Bazley's bounds for two electrons on a 3-sphere, with screened Coulomb repulsion

Two electrons on the surface of a 3-sphere in ℝ⁴ have H = −½(∇₁² + ∇₂²) + V, with V = 5/(0.25r + r³) along the chord r, for unit radius. E is the lowest level of symmetry ³P°, whose states are functions of r times z₁ − z₂.

Bounds are rounded outwards (lower ones down, upper ones up). Gaps come from the printed numbers.

Write the state as f(r) times the free state with orbital momenta 0 and 1. On f, H = 3/2 + K + V, and means ⟨…⟩ have the weight r⁴(4 − r²)^(1/2) on [0, 2]. Here Krᵏ = ¼k(k + 6) rᵏ − k(k + 3) rᵏ⁻², so Kr² = −10 + 4r² and Kr⁴ = −28r² + 10r⁴. ⟨Krᵏ⟩ = 0 and ⟨r⟩ = μ = (512/105)/π ≈ 1.552140 give ⟨r²⟩ = 5/2, ⟨r³⟩ = (8/3)μ, ⟨r⁴⟩ = 7, ⟨r⁵⟩ = (256/33)μ, ⟨r⁶⟩ = 21, ⟨r⁷⟩ = (10240/429)μ, ⟨r⁸⟩ = 66, ⟨r⁹⟩ = (32768/429)μ and ⟨r¹¹⟩ = (1835008/7293)μ.

K has eigenfunctions f₀ = 1, f₁ = 1 − (2/5)r² and f₂ = 1 − r² + (3/14)r⁴, at 0, 4 and 10, and ⟨f₁²⟩ = ⟨1 − (4/5)r² + (4/25)r⁴⟩ = 1 − 2 + 28/25 = 3/25 and ⟨f₂²⟩ = ⟨1 − 2r² + (10/7)r⁴ − (3/7)r⁶ + (9/196)r⁸⟩ = 1 − 5 + 10 − 9 + 297/98 = 3/98. If P projects on the first n, Schwarz's inequality gives Bazley's V ≥ P(PV⁻¹P)⁻¹P. K plus this smaller operator is an n × n matrix with all other levels untouched, so its levels are lower bounds. V⁻¹ = (0.25r + r³)/5 needs
⟨f₀|0.25r + r³|f₀⟩ = ⟨(1/4)r + r³⟩ = (1/4)μ + (8/3)μ = (35/12)μ
⟨f₀|0.25r + r³|f₁⟩ = ⟨(1/4)r + (9/10)r³ − (2/5)r⁵⟩ = (1/4)μ + (12/5)μ − (512/165)μ = −(299/660)μ
⟨f₁|0.25r + r³|f₁⟩ = ⟨(1/4)r + (4/5)r³ − (19/25)r⁵ + (4/25)r⁷⟩ = (1/4)μ + (32/15)μ − (4864/825)μ + (8192/2145)μ = (13157/42900)μ
⟨f₀|0.25r + r³|f₂⟩ = ⟨(1/4)r + (3/4)r³ − (53/56)r⁵ + (3/14)r⁷⟩ = (1/4)μ + 2μ − (1696/231)μ + (5120/1001)μ = (25/1092)μ
⟨f₁|0.25r + r³|f₂⟩ = ⟨(1/4)r + (13/20)r³ − (349/280)r⁵ + (83/140)r⁷ − (3/35)r⁹⟩ = (1/4)μ + (26/15)μ − (11168/1155)μ + (42496/3003)μ − (32768/5005)μ = −(4913/60060)μ
⟨f₂|0.25r + r³|f₂⟩ = ⟨(1/4)r + (1/2)r³ − (23/14)r⁵ + (37/28)r⁷ − (327/784)r⁹ + (9/196)r¹¹⟩ = (108253/1429428)μ.
Normalized, V⁻¹ ≈ [[0.9054, −0.4060, 0.04062], [−0.4060, 0.7934, −0.4190], [0.04062, −0.4190, 0.7680]], which is inverted before rounding.
n = 1 gives the level 5/((35/12)μ) ≈ 1.104 < 4, so E − 3/2 ≥ 1.104.
For n = 2, inverting and adding K gives [[1.43333, 0.73344], [0.73344, 5.63574]], with lowest eigenvalue 3.534535 − √(2.101205² + 0.73344²) ≈ 1.309 < 10, so E − 3/2 ≥ 1.309.
For n = 3, inverting and adding K gives [[1.55655, 1.05776, 0.49474], [1.05776, 6.48933, 1.30213], [0.49474, 1.30213, 11.98635]], with lowest eigenvalue 1.334 < 18, so E − 3/2 ≥ 1.334.

Rayleigh–Ritz in the same functions gives upper bounds. Here are the bounds on E − 3/2, with gaps relative to V's shift of this level, about 1.34.
n | lower | upper | gap
1 | 1.104 | 1.661 | 42%
2 | 1.309 | 1.355 | 3.4%
4 | 1.3387 | 1.3403 | 0.12%
8 | 1.339963 | 1.339980 | 0.0013%
16 | 1.33997573 | 1.33997628 | 4.1×10⁻⁵%
32 | 1.339976156 | 1.339976190 | 2.5×10⁻⁶%
Even functions miss the cusp f′(0)/f(0) = 5. Altogether 2.839976156 ≤ E ≤ 2.839976190.